Order of two Bloch levels at X in a tetragonal lattice with space group P4/nbm

A particle in the infinite continuum has H = −∇² + V, with

V = −0.6 C₁ + 0.8 C₂
C₁ = cos 2x cos z + cos 2y cos z
C₂ = sin 2x cos y sin z − cos x sin 2y sin z

The coordinates are the phases bᵢ·r of the cell's reciprocal basis, so ∇² = ∂x² + ∂y² + 0.75∂z², with energies in units of ħ²b₁²/2m. Reciprocal vectors G = (h, j, l) have integer entries, and |G|² = h² + j² + 0.75l².

At Bloch vector k = (1/2, 0, 0), sector A is odd under (x, y, z) → (−x, y + π, z) and (−x, −y, −z). Sector B is even under (−x, −y, −z), and odd under (−x, y + π, z). Bound their lowest levels, E_A and E_B, and Δ = E_B − E_A.

Bounds are rounded outwards (lower ones down, upper ones up), and each term in a sum's upper bound is rounded up. Percentages and bounds on Δ come from the printed numbers.

Term by term V ≥ −(0.6×2 + 0.8×2) = −2.8, and subdividing the cell proves V ≥ v = −1.36.

Sector A has symmetrized waves of kinetic energy 0.25, 1, 1.25, …, of which eleven are needed.

function | kinetic energy t | mean square
f₁ = sin(x/2) | 0.25 | 1/2
f₂ = sin(3x/2) cos z | 3 | 1/4
f₃ = cos(3x/2) sin(y + z) | 4 | 1/4
f₄ = cos(3x/2) sin(y − z) | 4 | 1/4
f₅ = sin(x/2) cos(2y + z) | 5 | 1/4
f₆ = sin(x/2) cos(2y − z) | 5 | 1/4
f₇ = sin(5x/2) cos z | 7 | 1/4
f₈ = sin(3x/2) cos(2y + z) | 7 | 1/4
f₉ = sin(3x/2) cos(2y − z) | 7 | 1/4
f₁₀ = cos(5x/2) sin(y + z) | 8 | 1/4
f₁₁ = cos(5x/2) sin(y − z) | 8 | 1/4

C₁f₁ = −(1/2) f₂ + (1/2) f₅ + (1/2) f₆ + (1/2) f₇
C₂f₁ = (1/4) f₃ − (1/4) f₄ − (1/4) f₅ + (1/4) f₆ + (1/4) f₈ − (1/4) f₉ − (1/4) f₁₀ + (1/4) f₁₁
Vf₁ = 0.3 f₂ + 0.2 f₃ − 0.2 f₄ − 0.5 f₅ − 0.1 f₆ − 0.3 f₇ + 0.2 f₈ − 0.2 f₉ − 0.2 f₁₀ + 0.2 f₁₁

So f₁ has energy θ = 0.25, and squared couplings (after normalization) w₂ = 0.3²/2 = 0.045, w₃ = 0.2²/2 = 0.02, w₄ = 0.2²/2 = 0.02, w₅ = 0.5²/2 = 0.125, w₆ = 0.1²/2 = 0.005, w₇ = 0.3²/2 = 0.045, w₈ = 0.2²/2 = 0.02, w₉ = 0.2²/2 = 0.02, w₁₀ = 0.2²/2 = 0.02 and w₁₁ = 0.2²/2 = 0.02. W = V − v is nonnegative with mean 1.36 in f₁, so Cauchy–Schwarz gives W ≥ |Wf₁⟩⟨Wf₁|/⟨f₁, Wf₁⟩ (Aronszajn). This rank-one term lifts the lowest level of −∇² + v from −1.11 to at least E, for any E between that and the next level, −0.36, at which Σ w/(t + v − E) ≤ 1.36²/(E + 1.11) − 1.36. At E = −0.37 the left side is 0.045/2.01 + 0.04/3.01 + 0.13/4.01 + 0.085/6.01 + 0.04/7.01 ≤ 0.023 + 0.014 + 0.033 + 0.015 + 0.006 = 0.091 and the right is at least 1.139, so E_A ≥ −0.37. V averages 0 in f₅, so f₁ + u f₅ has energy (0.25 − 0.5 u + 2.5 u²)/(1 + 0.5 u²), and u = 0.1 gives E_A ≤ 0.23.

Sector B starts at t = 1, 1.25, 2, …, of which 15 are needed.

function | t | mean square
g₁ = sin(x/2) sin z | 1 | 1/4
g₂ = cos(3x/2) cos y | 3.25 | 1/4
g₃ = sin(x/2) sin 2y | 4.25 | 1/4
g₄ = sin(3x/2) sin 2z | 5.25 | 1/4
g₅ = sin(3x/2) sin 2y | 6.25 | 1/4
g₆ = cos(3x/2) cos(y + 2z) | 6.25 | 1/4
g₇ = cos(3x/2) cos(y − 2z) | 6.25 | 1/4
g₈ = cos(5x/2) cos y | 7.25 | 1/4
g₉ = sin(x/2) sin(2y + 2z) | 7.25 | 1/4
g₁₀ = sin(x/2) sin(2y − 2z) | 7.25 | 1/4
g₁₁ = sin(5x/2) sin 2z | 9.25 | 1/4
g₁₂ = sin(3x/2) sin(2y + 2z) | 9.25 | 1/4
g₁₃ = sin(3x/2) sin(2y − 2z) | 9.25 | 1/4
g₁₄ = cos(5x/2) cos(y + 2z) | 10.25 | 1/4
g₁₅ = cos(5x/2) cos(y − 2z) | 10.25 | 1/4

C₁g₁ = −(1/4) g₄ + (1/4) g₉ − (1/4) g₁₀ + (1/4) g₁₁
C₂g₁ = (1/4) g₂ + (1/4) g₃ − (1/4) g₅ − (1/8) g₆ − (1/8) g₇ − (1/4) g₈ − (1/8) g₉ − (1/8) g₁₀ + (1/8) g₁₂ + (1/8) g₁₃ + (1/8) g₁₄ + (1/8) g₁₅
Vg₁ = 0.2 g₂ + 0.2 g₃ + 0.15 g₄ − 0.2 g₅ − 0.1 g₆ − 0.1 g₇ − 0.2 g₈ − 0.25 g₉ + 0.05 g₁₀ − 0.15 g₁₁ + 0.1 g₁₂ + 0.1 g₁₃ + 0.1 g₁₄ + 0.1 g₁₅

Here θ = 1, and w₂ = 0.2² = 0.04, w₃ = 0.2² = 0.04, w₄ = 0.15² = 0.0225, w₅ = 0.2² = 0.04, w₆ = 0.1² = 0.01, w₇ = 0.1² = 0.01, w₈ = 0.2² = 0.04, w₉ = 0.25² = 0.0625, w₁₀ = 0.05² = 0.0025, w₁₁ = 0.15² = 0.0225, w₁₂ = 0.1² = 0.01, w₁₃ = 0.1² = 0.01, w₁₄ = 0.1² = 0.01 and w₁₅ = 0.1² = 0.01. Now W has mean 1.36, and E = −0.12 lies between −0.36 and −0.11. The sum is 0.04/2.01 + 0.04/3.01 + 0.0225/4.01 + 0.06/5.01 + 0.105/6.01 + 0.0425/8.01 + 0.02/9.01 ≤ 0.020 + 0.014 + 0.006 + 0.012 + 0.018 + 0.006 + 0.003 = 0.079, against 1.36²/0.24 − 1.36 ≥ 6.346, so E_B ≥ −0.12. V averages 0 in g₂, so g₁ + u g₂ has energy (1 + 0.4 u + 3.25 u²)/(1 + u²), and u = −0.088 gives E_B ≤ 0.99.

So far −0.35 ≤ Δ ≤ 1.36, which leaves the order open. Now let P project on a sector's n functions of least kinetic energy, listed above or not. Ritz's upper bound ignores the rest. Schur's lower bound keeps the couplings to them, but lowers V to −1.36 among them. Aronszajn's lowers W = V + 1.36 ≥ 0 to WP(PWP)⁻¹PW, and also bounds the second level, which Temple's inequality needs.

sector | n | Ritz (upper) | Schur | Aronszajn | Temple | (upper − best lower)/splitting | time
A | 1 | 0.25 | −0.37 | −0.37 | no bound | 83% | 4 ms
A | 3 | 0.250 | 0.144 | 0.152 | −0.758 | 13% | 5 ms
A | 7 | 0.234 | 0.158 | 0.162 | −0.222 | 9.6% | 5 ms
A | 16 | 0.197 | 0.173 | 0.174 | 0.011 | 3.1% | 8 ms
A | 37 | 0.17835 | 0.17804 | 0.17804 | 0.17295 | 0.041% | 13 ms
A | 85 | 0.178133 | 0.178068 | 0.178068 | 0.176499 | 0.0087% | 31 ms
A | 190 | 0.17807247 | 0.17807236 | 0.17807236 | 0.17806799 | 1.5×10⁻⁵% | 0.1 s
B | 1 | 1.00 | −0.12 | −0.12 | no bound | 149% | 5 ms
B | 4 | 1.00 | 0.88 | 0.89 | −6.03 | 15% | 5 ms
B | 9 | 0.982 | 0.908 | 0.913 | −1.602 | 9.2% | 6 ms
B | 22 | 0.953 | 0.922 | 0.923 | −0.246 | 4.0% | 9 ms
B | 51 | 0.92900 | 0.92872 | 0.92872 | 0.90669 | 0.037% | 16 ms
B | 117 | 0.928776 | 0.928744 | 0.928745 | 0.925016 | 0.0041% | 50 ms
B | 253 | 0.92874665 | 0.92874660 | 0.92874660 | 0.92873791 | 6.7×10⁻⁶% | 0.2 s

Hence 0.75067413 ≤ Δ ≤ 0.75067429, and A is lower. Among all the levels at this k (uncertified), E_A is shared by bands 1 and 2 and E_B is shared by bands 5 and 6.

First-order perturbation theory gives Δ = 0.75. Second order gives 0.25 − 0.045/2.75 − 0.04/3.75 − 0.13/4.75 − 0.085/6.75 − 0.04/7.75 ≈ 0.17785 for A, which is provably too low, by about 0.030% of |Δ|. For B it gives 1 − 0.04/2.25 − 0.04/3.25 − 0.0225/4.25 − 0.06/5.25 − 0.105/6.25 − 0.0425/8.25 − 0.02/9.25 ≈ 0.92908, which is provably too high, by about 0.044% of |Δ|.

Against E_B ≈ 0.9287, at n = 9 the Ritz value, 0.9815, is 0.0528 too high and the Schur bound, 0.9089, is 0.0198 too low. The omitted part of the state has mean kinetic energy 6.0 and mean potential −0.1 (uncertified), where the bound assumes −1.36. Giving every omitted function the least of their kinetic energies, 4.25, makes the Schur bound 0.8385, which multiplies its error by 4.6. Using the floor −2.8 instead makes the Schur bound 0.8364, which multiplies its error by 4.7.